The spectral gap from a supersymmetric partner

(a) On the line let W = 3x³ − x/4 and H₋ = −d²/dx² + W² − W′. Bound the gap Δ above its ground state.
(b) As in (a), with W = 3x³ − 2x.

Bounds are rounded outwards (lower ones down, upper ones up). Percentages come from the rounded numbers as printed.

(a) With Q = d/dx + W, H₋ = Q†Q annihilates the normalizable exp(−∫W). QQ† has the same spectrum without that zero, so Δ is the lowest level of H = QQ† = −d²/dx² + V, with V = W² + W′. V and its ground state are even, so only x > 0 is written. For x > 0, V = 9x⁶ − 3x⁴/2 + 145x²/16 − 1/4.

The Bakry–Émery bound Δ ≥ inf 2W′ says nothing, as 2W′ = 18x² − 1/2 gets down to about −0.50.

For real w(x), integrating ‖ψ′ + wψ‖² by parts gives H = A†A + U, with A = d/dx + w and U = V + w′ − w² (w(0) = 0 leaves no boundary term). As A†A ≥ 0, Δ ≥ inf U, and a number lies under U if the difference can be written with no negative term.

With w = ax, U = 9x⁶ − 3x⁴/2 + (145/16 − a²)x² + a − 1/4, and inf U is largest near a = 3.05. For w = 3x,
  w′ = 3 and w² = 9x²
  U = 9x⁶ − 3x⁴/2 + x²/16 + 11/4
  U − 11/4 = 9x⁶ − 3x⁴/2 + x²/16 = 9x²(x² − 1/12)² ≥ 0
so Δ ≥ 11/4 = 2.75.

With w = bx³ + ax, U = (9 − b²)x⁶ − (2ab + 3/2)x⁴ + (−a² + 3b + 145/16)x² + a − 1/4, and inf U is largest near a = 3.19 and b = 0.860. For w = 7x³/8 + 51x/16,
  w′ = 21x²/8 + 51/16 and w² = 49x⁶/64 + 357x⁴/64 + 2601x²/256
  U = 527x⁶/64 − 453x⁴/64 + 391x²/256 + 47/16
  U − 47/16 = 527x⁶/64 − 453x⁴/64 + 391x²/256 = (527/64)x²(x² − 453/1054)² + 53x²/8432 ≥ 0
so Δ ≥ 47/16 > 2.937.

No orthogonality is needed for an upper bound on the partner. Take ψ = (1 + x²)φ with φ = e^(−21x²/8), so that ψ′/φ = −21x³/4 − 13x/4. Averaging over the normalized φ², ⟨xⁿ⁺²⟩/⟨xⁿ⟩ = 2(n + 1)/21, so ⟨x²⟩ = 2/21, ⟨x⁴⟩ = 4/147, ⟨x⁶⟩ = 40/3087, ⟨x⁸⟩ = 80/9261 and ⟨x¹⁰⟩ = 160/21609. Then
  norm = ⟨x⁴ + 2x² + 1⟩ = 4/147 + 4/21 + 1 = 179/147
  kinetic = ⟨441x⁶/16 + 273x⁴/8 + 169x²/16⟩ = 5/14 + 13/14 + 169/168 = 55/24
  potential = ⟨9x¹⁰ + 33x⁸/2 + 241x⁶/16 + 131x⁴/8 + 137x²/16 − 1/4⟩ = 160/2401 + 440/3087 + 1205/6174 + 131/294 + 137/168 − 1/4 = 27187/19208
and Δ ≤ (55/24 + 27187/19208)/(179/147) = 26702/8771 < 3.045.

So 2.937 ≤ Δ ≤ 3.045, a gap of 3.6% of Δ itself. Numerically (uncertified) Δ ≈ 3.0366. On the same scale the lower bounds 2.750 and 2.937 miss it by 9.4% and 3.3%, and the upper by 0.28%.

(b) For x > 0, V = 9x⁶ − 12x⁴ + 13x² − 2.

The Bakry–Émery bound Δ ≥ inf 2W′ says nothing, as 2W′ = 18x² − 4 gets down to about −4.0.

With w = ax, U = 9x⁶ − 12x⁴ + (13 − a²)x² + a − 2, and inf U is largest near a = 3.00. For w = 3x,
  w′ = 3 and w² = 9x²
  U = 9x⁶ − 12x⁴ + 4x² + 1
  U − 1 = 9x⁶ − 12x⁴ + 4x² = 9x²(x² − 2/3)² ≥ 0
so Δ ≥ 1.

With w = bx² + ax, U = 9x⁶ − (b² + 12)x⁴ − 2abx³ + (13 − a²)x² + 2bx + a − 2, and inf U is largest near a = 3.17 and b = −0.468. For w = 19x/6 − x²/2,
  w′ = 19/6 − x and w² = x⁴/4 − 19x³/6 + 361x²/36
  U = 9x⁶ − 49x⁴/4 + 19x³/6 + 107x²/36 − x + 7/6
  U − 13/12 = (x − 1/6)²[(x − 7/10)²(9x² + 78x/5 + 7617/1300) + (23/325)(x − 27/20)²] + x²/24 + x/48 ≥ 0
so Δ ≥ 13/12 > 1.0833.

Take ψ = (1 − x²/3)φ with φ = e^(−5x²/4), so that ψ′/φ = 5x³/6 − 19x/6. Averaging over the normalized φ², ⟨xⁿ⁺²⟩/⟨xⁿ⟩ = (n + 1)/5, so ⟨x²⟩ = 1/5, ⟨x⁴⟩ = 3/25, ⟨x⁶⟩ = 3/25, ⟨x⁸⟩ = 21/125 and ⟨x¹⁰⟩ = 189/625. Then
  norm = ⟨x⁴/9 − 2x²/3 + 1⟩ = 1/75 − 2/15 + 1 = 22/25
  kinetic = ⟨25x⁶/36 − 95x⁴/18 + 361x²/36⟩ = 1/12 − 19/30 + 361/180 = 131/90
  potential = ⟨x¹⁰ − 22x⁸/3 + 166x⁶/9 − 188x⁴/9 + 43x²/3 − 2⟩ = 189/625 − 154/125 + 166/75 − 188/75 + 43/15 − 2 = −668/1875
and Δ ≤ (131/90 − 668/1875)/(22/25) = 12367/9900 < 1.2492.

So 1.0833 ≤ Δ ≤ 1.2492, a gap of 13% of Δ itself. Numerically (uncertified) Δ ≈ 1.24305. On the same scale the lower bounds 1.0000 and 1.0833 miss it by 20% and 13%, and the upper by 0.49%.